Heat-bath dynamics of the paths of a 4-state Markov chain

A doubly infinite sequence of the letters a, b, c, d is a stationary Markov chain, whose transition matrix is [[2,2,1,1], [3,1,0,2], [1,3,1,1], [1,2,2,1]]/6. At rate 1 each site is redrawn given all the others. Bound the generator's gap Δ in equilibrium.

All bounds are rounded outwards (lower ones down, upper ones up). The percentage width comes from the printed bounds.

Minus the generator is H = Σhᵢ, with projectors hᵢ = 1 − (conditional average over site i). In each context, with a dot for that site, the odds of a:b:c:d are
4:6:1:1 in a·a
4:2:3:2 in a·b
2:0:1:2 in a·c
2:4:1:1 in a·d
6:3:0:2 in b·a
6:1:0:4 in b·b
3:0:0:4 in b·c
3:2:0:2 in b·d
2:9:1:1 in c·a
2:3:3:2 in c·b
1:0:1:2 in c·c
1:6:1:1 in c·d
2:6:2:1 in d·a
1:1:3:1 in d·b
1:0:2:2 in d·c
1:4:2:1 in d·d
The moves connect all fillings of 2 or more sites, so only constants are invariant.

Path coupling gives Δ ≥ κ if a one-site difference between two copies always heals faster, by κ, than it spreads. The same update rule extends to forbidden configurations, so the copies may pass through those. The difference heals at rate 1, and spreads at the total variation by which it shifts a neighbour's law. When the site beyond is a, b, c, d, that is:
difference | left | right | worst total
a/b | 7/22, 2/11, 51/130, 13/33 | 41/132, 4/11, 1/5, 19/56 | 25/33
a/c | 1/2, 30/77, 9/13, 6/11 | 5/26, 9/55, 3/20, 1/6 | 23/26
a/d | 1/12, 9/77, 8/117, 9/88 | 5/33, 5/22, 1/5, 1/8 | 53/154
b/c | 14/55, 16/77, 7/20, 4/15 | 71/143, 28/55, 1/4, 31/63 | 189/220
b/d | 7/22, 15/77, 11/30, 1/3 | 5/11, 19/33, 2/5, 13/28 | 311/330
c/d | 1/2, 2/7, 2/3, 1/2 | 21/143, 1/5, 3/20, 1/6 | 13/15
So κ = 1 − 311/330 = 19/330.

H² is H plus anticommutators, and only nearby ones can be negative. They obey {hᵢ,hⱼ} ≥ −c(hᵢ + hⱼ), with c the largest canonical correlation below 1 between the two sites, given the rest. The leading cases, one for each nonzero value:
context | joint weights | c²
a··b | [[8,4,6,4], [12,2,0,8], [2,3,3,2], [2,2,6,2]] | 0.2385
a··d | [[4,8,2,2], [6,4,0,4], [1,6,1,1], [1,4,2,1]] | 0.1749
c··a | [[4,6,1,1], [18,9,0,6], [2,9,1,1], [2,6,2,1]] | 0.2112
c··b | [[4,2,3,2], [18,3,0,12], [2,3,3,2], [2,2,6,2]] | 0.3225
c··c | [[2,0,1,2], [9,0,0,12], [1,0,1,2], [1,0,2,2]] | 65520x² − 15119x + 76 = 0, x = 0.2256
c··d | [[2,4,1,1], [9,6,0,6], [1,6,1,1], [1,4,2,1]] | 0.2270
d··a | [[4,6,1,1], [12,6,0,4], [4,18,2,2], [2,6,2,1]] | 0.1961
d··b | [[4,2,3,2], [12,2,0,8], [4,6,6,4], [2,2,6,2]] | 0.2596
d··c | [[2,0,1,2], [6,0,0,8], [2,0,2,4], [1,0,2,2]] | 77000x² − 13925x + 93 = 0, x = 0.1739
d··d | [[2,4,1,1], [6,4,0,4], [2,12,2,2], [1,4,2,1]] | 73920x³ − 16982x² + 453x − 1 = 0, x = 0.1993
So c ≤ 0.568: H² ≥ (1 − 2c)H has coefficient −0.136 and fails.

The transfer matrix on a, b, c, d is [[2,2,1,1], [3,1,0,2], [1,3,1,1], [1,2,2,1]]/6. From (x − 1)(216x³ + 36x² + 6x − 1) = 0 its top eigenvalue is 1, with left vector (83, 79, 39, 56) and right (1, 1, 1, 1). So P(aa) = 83/771, P(ab) = 83/771, P(ac) = 83/1542, P(ad) = 83/1542, P(ba) = 79/514, P(bb) = 79/1542, P(bd) = 79/771, P(ca) = 13/514, P(cb) = 39/514, P(cc) = 13/514, P(cd) = 13/514, P(da) = 28/771, P(db) = 56/771, P(dc) = 56/771, P(dd) = 28/771.

Upper bounds. A test function Σₓe^(ikx)uₓ gives Δ ≤ f/S, its Dirichlet form over its variance, per site. Below, [w] is 1 where the string w occurs and 0 elsewhere. For u = [cb] at k = π/2, f sums probability × rate × |change|² over one direction of each move that contributes: a(c→a)b 83/3084 × 4/11 × 1; a(c→b)b 83/3084 × 2/11 × 1; a(d→c)b 83/4626 × 3/11 × 1; c(b→a)a 39/1028 × 2/13 × 1; c(b→a)b 13/1028 × 1/5 × 1; c(b→a)d 13/514 × 1/9 × 1; c(c→a)b 13/1028 × 1/5 × 1; c(c→b)a 13/3084 × 9/13 × 1; c(c→b)b 13/1028 × 3/10 × 2; c(c→b)d 13/3084 × 2/3 × 1; c(d→b)a 13/3084 × 9/13 × 1; c(d→b)b 13/1542 × 3/10 × 1; c(d→b)d 13/3084 × 2/3 × 1; c(d→c)b 13/1542 × 3/10 × 1; d(c→a)b 28/771 × 1/6 × 1; d(c→b)b 28/771 × 1/6 × 1; d(d→c)b 28/2313 × 1/2 × 1. S is the Fourier sum of the covariances at all distances, and both come from unrounded values. The best few distinct bounds from each length of string, with k the best multiple of π/2 or π/3 for each u:
u | mean | covariance at distance 0, 1, … | k | S | f | Δ ≤
[b] | 79/257 | 0.213, −0.0433, −0.000565 | π | 0.293 | 0.166 | 0.567
[a] − [b] | 4/257 | 0.630, −0.103, 0.00873 | π | 0.841 | 0.528 | 0.628
[b] − [c] | 40/257 | 0.435, −0.0236, −0.0154 | 2π/3 | 0.4851 | 0.3569 | 0.736
[b] − [d] | 23/257 | 0.517, −0.0956, 0.00193 | π | 0.7002 | 0.3995 | 0.571
[ba] | 79/514 | 0.130, −0.0236, 0.00199 | π | 0.1812 | 0.1775 | 0.980
[cb] | 39/514 | 0.0701, −0.00576, −0.00576 | π/2 | 0.0813 | 0.0755 | 0.929
Optimizing u on 2, 3, 4 sites (11, 41, 153 parameters, 0.1 s) gives Δ ≤ 0.4522, 0.4482, 0.4480 at k = 35π/48, 17π/24, 17π/24.

Lower bounds. Let εₘ be the least nonzero level of m consecutive terms with the worst fixed boundary. Terms more than 1 apart commute, so their products are ≥ 0, and ‖h‖ ≤ 1. Squaring the block and adding its translates, as Knabe did, then gives Δ ≥ (mεₘ − 1)/(m − 1). Gosset and Mozgunov's weights j(m + 1 − j) on the terms give (25/21)(ε₄ − 1/5) at m = 4. A semidefinite program also finds a γ for which H² − γH splits into positive m-term pieces and positive distant products, so Δ ≥ γ.
m | largest matrix | εₘ ≥ | that boundary | Knabe | Gosset–Mozgunov | unknowns in the program | γ | seconds
2 | 15 | 0.4321 | c…b | none | none | 73 | 0.379 | 0.07
3 | 56 | 0.4322 | d…b | 0.1483 | 0.183 | 1303 | 0.4437 | 1
4 | 209 | 0.4408 | d…b | 0.2544 | 0.286 | – | not run | 0.2

So 0.4437 ≤ Δ ≤ 0.4480, a width of 0.96% of the upper bound.